Weighted Anderson clusters for a spin-(½, ½, 5/2, ½) Heisenberg strip with four sites and three triangles per cell

Each cell n ∈ ℤ has spins aₙ, bₙ, cₙ and dₙ of lengths ½, ½, 5/2 and ½ (ħ = 1), and

H = Σₙ [aₙ·bₙ + aₙ·cₙ + bₙ·cₙ + aₙ·dₙ + bₙ·dₙ + dₙ·aₙ₊₁ + dₙ·bₙ₊₁].

Bound the ground-state energy per cell, e, by sharing each coupling among its copies in a finite cluster, equally and then optimally.

Gaps come from the printed, rounded bounds.

If the translates of K add up to H, then e is at least K's lowest level. All bounds are verified and rounded outwards. On the consecutive sites d₁, a₂, b₂, c₂, d₂ (written d₁…d₂), equal shares give

K = a₂·b₂ + a₂·c₂ + b₂·c₂ + a₂·d₂ + b₂·d₂ + d₁·a₂ + d₁·b₂.

The sectors of K begin at −2.25 for total spin ½ (1 multiplet), −3.25 for 3/2 (4), −4.25 for 5/2 (6), −0.75 for 7/2 (4) and 3.75 for 9/2 (1). So e ≥ −4.25.

On b₁…d₂, equal shares give

K = a₂·b₂ + a₂·c₂ + (1/2) (b₁·c₁ + b₂·c₂ + b₁·d₁ + b₂·d₂) + a₂·d₂ + d₁·a₂ + d₁·b₂.

The lowest sectors of K begin at −4.134 for total spin 3/2 (30 multiplets), −4.178 for 5/2 (32), −4.231 for 7/2 (31) and −4.290 for 9/2 (26). So e ≥ −4.290.

The lowest multiplet has ⟨b₁·c₁⟩ = −1.71 and ⟨b₂·c₂⟩ = −1.48; ⟨b₁·d₁⟩ = −0.248 and ⟨b₂·d₂⟩ = −0.296. To first order, moving part of a positive coupling to a copy with a higher mean raises the level, though the joint optimum need not follow this for every copy. Optimizing and rounding gives

K = a₂·b₂ + a₂·c₂ + 0.06 b₁·c₁ + 0.94 b₂·c₂ + a₂·d₂ + 0.18 b₁·d₁ + 0.82 b₂·d₂ + d₁·a₂ + d₁·b₂.

The lowest sectors of K begin at −4.183 for total spin 3/2, −4.203 for 5/2, −4.223 for 7/2 and −4.2441 for 9/2. So e ≥ −4.245.

Matrix-product states of bond dimension χ give e ≤ −4.007 (χ = 2) and −4.195 (χ = 4 to 48). For 10 of the 17 clusters tried, picked by their results, the table has the lower bound with equal shares, that level's total spin, and the bound with optimized shares. A gap is the distance to −4.195 as a fraction of |e| ≈ 4.195.

cluster | spins | states | equal shares | total spin | gap | optimized | gap | time
d₁…d₂ | 5 | 96 | −4.25 | 5/2 | 1.3% | −4.25 | 1.3% | 0.02 s
c₁…d₂ | 6 | 576 | −4.25 | degenerate | 1.3% | −4.25 | 1.3% | 0.01 s
d₁…b₃ | 7 | 384 | −4.462 | 5/2 | 6.4% | −4.25 | 1.3% | 0.05 s
a₁…c₂ | 7 | 1152 | −4.347 | 7/2 | 3.6% | −4.347 | 3.6% | 0.02 s
b₁…d₂ | 7 | 1152 | −4.290 | 9/2 | 2.3% | −4.245 | 1.2% | 0.07 s
c₁…a₃ | 7 | 1152 | −4.319 | degenerate | 3.0% | −4.25001 | 1.3% | 0.04 s
a₁…d₂ | 8 | 2304 | −4.302 | 4 | 2.6% | −4.236 | 0.98% | 0.3 s
d₁…d₃ | 9 | 4608 | −4.224 | 9/2 | 0.69% | −4.217 | 0.52% | 0.5 s
d₁…a₄ | 10 | 9216 | −4.277 | 4 | 2.0% | −4.216 | 0.50% | 2 s
d₁…b₄ | 11 | 18432 | −4.367 | 9/2 | 4.1% | −4.216 | 0.50% | 27 s

So −4.216 ≤ e ≤ −4.195. The lower bound comes from the row d₁…a₄, by a separate certificate that is not printed. The cluster a₁…c₂, which cuts d₀·a₁, d₀·b₁ on the left and a₂·d₂, b₂·d₂ on the right, leaves an optimized gap of 0.152, which is 3.0 times the 0.050 of b₁…d₂, which cuts a₁·b₁, a₁·c₁, a₁·d₁, d₀·b₁ on the left and d₂·a₃, d₂·b₃ on the right.

On d₁…b₄, the rounded shares below, listed from left to right, prove e ≥ −4.217. This cluster's −4.216 in the table above uses the shares before rounding. At the optimum, some state of the lowest level gives all copies of a term one mean. The means are uncertified.

term | copies' means at equal shares | new shares | common mean at the optimum | trial state
aₙ·bₙ | 0.25, 0.25, −0.75 | 2.09, −0.85, −0.24 | 0.250 | 0.250
aₙ·cₙ | −1.65, −1.65 | 0.5, 0.5 | −1.634 | −1.644
bₙ·cₙ | −1.65, −1.65 | 0.49, 0.51 | −1.634 | −1.644
aₙ·dₙ | −0.31, −0.33 | 0.59, 0.41 | −0.300 | −0.289
bₙ·dₙ | −0.31, −0.33 | 0.59, 0.41 | −0.300 | −0.289
dₙ·aₙ₊₁ | −0.28, −0.25, 0.00 | 0.4, 0.59, 0.01 | −0.299 | −0.289
dₙ·bₙ₊₁ | −0.28, −0.25, 0.00 | 0.4, 0.59, 0.01 | −0.299 | −0.289

With coupling J on dₙ·bₙ₊₁, the cluster b₁…d₂ has these rounded best shares. The upper bounds use χ ≤ 16.

J | equal-share bound | shares of bₙ·cₙ | bₙ·dₙ | e ≥ | e ≤
0.25 | −4.040 | 0.4, 0.6 | 0.5, 0.5 | −4.038 | −4.013
0.5 | −4.108 | 0.2, 0.8 | 0.3, 0.7 | −4.099 | −4.066
1.5 | −4.527 | 0, 1 | 0.1, 0.9 | −4.431 | −4.355
2 | −4.803 | 0, 1 | 0, 1 | −4.638 | −4.544